Certifying the spin gap of a C₉H₉ radical with one hexagon in the Hubbard model

The molecule is C₉H₉, with the SMILES [CH2]C(=C)c1ccccc1. Its nine carbons, numbered in that order, have one π orbital each, and the nine bonds are 1–2–3, 4–5–6–7–8–9, 2–4 and 4–9. The Hamiltonian is H = −t Σ hᵢⱼ + U Σ nᵢ↑nᵢ↓, where hᵢⱼ = Σσ (c†ᵢσ cⱼσ + h.c.) hops along a bond. Here t = 1 and U = 6, so energies are in units of t.

For nine π electrons in this finite lattice model, E(S) is the lowest energy with total spin S. Which spin lies lowest, and by how much?

Bounds are rounded outwards (lower ones down, upper ones up). Gaps and percentages come from the rounded numbers.

The Hückel levels are ±2.194, ±1.590, ±1, ±0.811 and 0, so nine free electrons leave an open shell, with one in the orbital at 0. That level is spanned by |1⟩ − |3⟩. Atoms 1, 3, 4, 6 and 8 form one sublattice, against four in the other, so Lieb's theorem gives S = 1/2, but not the size of the gap. The table has the first four of the five possible spins.

S | multiplets | free electrons | E(S) ≤ (numerical eigenvector)
1/2 | 8,820 | −11.19 | −3.764
3/2 | 5,760 | −9.57 | −3.335
5/2 | 1,215 | −7.57 | −2.525
7/2 | 80 | −4.39 | −1.439

The trial states suggest Δ = E(3/2) − E(1/2) ≈ 0.429, but a positive lower bound on Δ needs a lower bound on E(3/2) above −3.764. We minimize ⟨H⟩ over moments for which ⟨A†B⟩ is a positive semidefinite matrix, and verify the dual solution in interval arithmetic. The sector enters as ⟨A†Z⟩ = 0 for Z = Σnᵢ − 9 and the total Sᶻ − S and S⁺, which annihilate a multiplet's top state. Moments are averaged over particle–hole conjugation and the four permutations of the atoms that preserve H. Rung 0 draws A and B from 1, cᵢσ, nᵢ, nᵢ↑nᵢ↓, cᵢ↑cᵢ↓ and the spins Sᵢ, and each later rung adds a family, all together with adjoints, spin-rotated images and i ↔ j.

rung | added | moments | seconds | E(1/2) ≥ | E(3/2) ≥ | Δ ≥ | Δ ≤
0 | – | 161 and 161 | 0.3 | −11.190 | −9.569 | −5.805 | 7.855
1 | nᵢ↓cᵢ↑ on the 9 atoms | 215 and 215 | 0.3 | −4.586 | −4.012 | −0.248 | 1.251
2 | Sᶻᵢcⱼ↑ + S⁻ᵢcⱼ↓ on the 9 bonds | 394 and 394 | 0.7 | −4.106 | −3.604 | 0.160 | 0.771
3 | Sᶻᵢcₖ↑ + S⁻ᵢcₖ↓ on the 11 pairs i, k two bonds apart | 745 and 745 | 2.2 | −3.949 | −3.514 | 0.250 | 0.614
4 | nᵢcⱼ↑ on the 9 bonds | 1093 and 1093 | 5.4 | −3.943 | −3.497 | 0.267 | 0.608
5 | c†ᵢσ cⱼσ′ and cᵢσ cⱼσ′ on the 9 bonds | 1268 and 1268 | 8.1 | −3.942 | −3.495 | 0.269 | 0.607
6 | S⁺ᵢcⱼ↓ on the 9 bonds | 1674 and 1674 | 21 | −3.938 | −3.473 | 0.291 | 0.603
7 | Sᶻᵢ(nⱼ↓ − ½)cⱼ↑ + S⁻ᵢ(nⱼ↑ − ½)cⱼ↓ on the 9 bonds | 2189 and 2189 | 35 | −3.848 | −3.433 | 0.331 | 0.513
8 | the spin-½ parts of c†cc, one factor per atom, on the 11 connected triples | 4460 and 4460 | 188 | −3.829 | −3.402 | 0.362 | 0.494

Rung 2 is the first to prove Δ > 0, and the last bracket is 31% as wide as the expected gap. For the other spins, rung 1 without the condition on S⁺ gives E(S) ≥ −3.076 for all S ≥ 5/2. So the ground state is a doublet, and these bounds put every other spin at least 0.362 higher. The differences of each rung's two lower bounds, 0.574, 0.502, 0.435, 0.446, 0.447, 0.465, 0.415 and 0.427 from rung 1 on, are only estimates. At rung 7, a rotation-invariant mixture with only ⟨S²⟩ ≥ 15/4 has 809 moments and gives E(3/2) ≥ −3.802, a loss of 0.369. Keeping Sᶻ = 3/2 but dropping the condition on S⁺ gives −3.433, with no loss at these digits.

Some uncertified moments at rung 8, beside the symmetry-averaged trial states', are:

moment | S = 1/2, optimum | S = 1/2, trial | S = 3/2, optimum | S = 3/2, trial
⟨Sᶻ₁⟩ | 0.307 | 0.320 | 0.381 | 0.380
⟨Sᶻ₂⟩ | −0.123 | −0.134 | −0.097 | −0.138
⟨Sᶻ₄⟩ | 0.058 | 0.054 | 0.161 | 0.198
⟨Sᶻ₅⟩ | −0.048 | −0.043 | 0.149 | 0.146
⟨Sᶻ₆⟩ | 0.041 | 0.031 | 0.100 | 0.093
⟨Sᶻ₇⟩ | −0.034 | −0.034 | 0.176 | 0.201
⟨h₁₂⟩ | 0.790 | 0.799 | 0.679 | 0.712
⟨h₂₄⟩ | 0.539 | 0.490 | 0.703 | 0.673
⟨h₄₅⟩ | 0.799 | 0.792 | 0.602 | 0.550
⟨h₅₆⟩ | 0.845 | 0.830 | 0.763 | 0.772
⟨h₆₇⟩ | 0.821 | 0.818 | 0.682 | 0.647
electrons per orbital at −1.000 | 1.537 | 1.527 | 1.405 | 1.409
electrons per orbital at −0.811 | 1.471 | 1.474 | 1.251 | 1.235
electrons per orbital at 0.000 | 1.000 | 1.000 | 1.000 | 1.000
electrons per orbital at 0.811 | 0.529 | 0.526 | 0.749 | 0.765
electrons per orbital at 1.000 | 0.463 | 0.473 | 0.595 | 0.591

For other values of U the first rungs give these lower bounds on Δ.

U | E(1/2) ≤ | E(3/2) ≤ | difference | rung 1 | rung 2 | rung 3 | rung 4 | rung 5 | rung 6 | rung 7
1 | −9.222 | −7.853 | 1.369 | 1.147 | 1.284 | 1.298 | 1.315 | 1.317 | 1.326 | 1.333
2 | −7.570 | −6.453 | 1.117 | 0.655 | 0.942 | 0.968 | 0.995 | 0.999 | 1.016 | 1.034
4 | −5.178 | −4.500 | 0.678 | 0.003 | 0.415 | 0.478 | 0.504 | 0.507 | 0.528 | 0.561
8 | −2.921 | −2.611 | 0.310 | −0.298 | 0.061 | 0.162 | 0.173 | 0.174 | 0.194 | 0.233
16 | −1.516 | −1.365 | 0.151 | −0.205 | −0.010 | 0.075 | 0.078 | 0.079 | 0.094 | 0.112